Making a bootstrap see the offset charge of a loop of three Josephson junctions

Superconducting islands 1 and 2 and the ground, 0, are joined by the junctions 1–0, 1–2 and 2–0. A junction of the default area, 1, has capacitance C and Josephson energy 0.25, in units of e²/2C. A further capacitance 0.5C joins 1–0. H = 4(n − g)ᵀc⁻¹(n − g) + V, where c is the capacitance matrix in units of C, nⱼ = −i ∂/∂φⱼ counts Cooper pairs, with no cut-off, the offset charges are g = (0.25, 0.25), and
  V = −0.25 cos φ₁ − 0.25 cos φ₂ − 0.25 cos(φ₁ − φ₂).
Bound the ground energy E₀.

Bounds, including those on the charging energy, ε and the shift, are rounded outwards (lower ones down, upper ones up). Gaps and percentages come from the printed numbers.

Here c = [2.5, −1; −1, 2], so the charging energy at g = 0 is 2n₁² + 2n₁n₂ + 2.5n₂². With the offsets it is 2n₁² + 2n₁n₂ + 2.5n₂² − 1.5n₁ − 1.75n₂ + 0.40625. With uⱼ = exp(iφⱼ), n − g has the same commutators as n, so squares alone can't prove more than the ground energy at g = 0. But charges are integers, which makes each of these products P nonnegative:
  n₁(n₁ − 1), n₂(n₂ − 1), (n₁ + n₂)(n₁ + n₂ − 1), (n₁ − n₂)(n₁ − n₂ − 1)

Subtracting
  0.2n₁(n₁ − 1) + 0.4n₂(n₂ − 1) + 1.1(n₁ + n₂)(n₁ + n₂ − 1)
leaves the charging energy 0.7n₁² − 0.2n₁n₂ + n₂² − 0.2n₁ − 0.25n₂ + 0.40625, which is at least 0.3722 for all real n. Its offset can only raise the energy, so E₀ ≥ 0.3722 + min ε, where ε is the local energy of any exp F under 0.7n₁² − 0.2n₁n₂ + n₂² + V. Take
  F = 0.31 cos φ₁ + 0.23 cos φ₂ + 0.09 cos(φ₁ − φ₂)
  ∂₁F = −0.31 sin φ₁ − 0.09 sin(φ₁ − φ₂)
  ∂₂F = −0.23 sin φ₂ + 0.09 sin(φ₁ − φ₂)
  ε = −0.06778 − 0.05577 cos φ₁ − 0.04232 cos φ₂ + 0.033635 cos 2φ₁ − 0.00713 cos(φ₁ + φ₂) − 0.07187 cos(φ₁ − φ₂) + 0.02645 cos 2φ₂ + 0.02232 cos(2φ₁ − φ₂) + 0.02277 cos(φ₁ − 2φ₂) + 0.007695 cos(2φ₁ − 2φ₂)
A sum of squares proves ε ≥ −0.2, so E₀ ≥ 0.1722. On the charge states (−1, 1), (0, 0), (0, 1), (1, −1), (1, 0),
  H = [2.65625, −0.125, −0.125, 0, 0; −0.125, 0.40625, −0.125, −0.125, −0.125; −0.125, −0.125, 1.15625, 0, −0.125; 0, −0.125, 0, 3.15625, −0.125; 0, −0.125, −0.125, −0.125, 0.90625],
and the vector (0.06, 1, 0.2, 0.06, 0.27) gives E₀ ≤ 0.332.

Level L imposes ⟨O†O⟩ ≥ 0 on products of up to L of V's exponentials, or up to L − 1 and one charge, and ⟨O†PO⟩ ≥ 0 on products of up to L − 1. The duals are checked exactly. The gap is the distance to the best upper bound, relative to the shift E₀(g) − E₀(0) ≈ 0.366.

L | free moments | lower bound without P | with P | gap | seconds
1 | 20 | −0.10 | 0.19 | 0.36 | 0.02
2 | 98 | −0.0451 | 0.3197 | 0.0048 | 0.2
3 | 248 | −0.0447872 | 0.3214458 | 2.5×10⁻⁵ | 5

A trial state with all |nⱼ| ≤ 15 gives E₀ ≤ 0.3214548. At g = 0, the last bound without P and a similar trial state put E₀(0) in [−0.0447872, −0.0447862], so the shift lies in [0.366232, 0.366242]. At level 2 the heaviest term with P is about 0.96 O†PO, with P = (n₁ + n₂)(n₁ + n₂ − 1) and O ≈ 1 + 0.1u₁⁻¹u₂, rounded to tenths and without any smaller terms.

kept at level 2 (selected cases) | lower bound | part of the full gain
no P | −0.0451 | 0%
only ⟨P⟩ ≥ 0 | 0.2683 | 85.9%
only single islands' P | 0.2716 | 86.8%
only P = n₁(n₁ − 1) | 0.0491 | 25.8%
only P = n₂(n₂ − 1) | 0.0736 | 32.5%
only P = (n₁ + n₂)(n₁ + n₂ − 1) | 0.2680 | 85.8%
everything | 0.3197 | 100%

The last optimum without P has ⟨n⟩ = g, and its least ⟨P⟩ is ⟨(n₁ + n₂)(n₁ + n₂ − 1)⟩ = −0.23, which no integer charge allows.

As the first offset varies, with the products P shifted to follow it:

g₁ | E₀, from level 2 and a trial state
0 | [0.10264, 0.10332]
0.2 | [0.2632, 0.2646]
0.4 | [0.4156, 0.4179]
0.6 | [0.21146, 0.21246]
0.8 | [0.08407, 0.08471]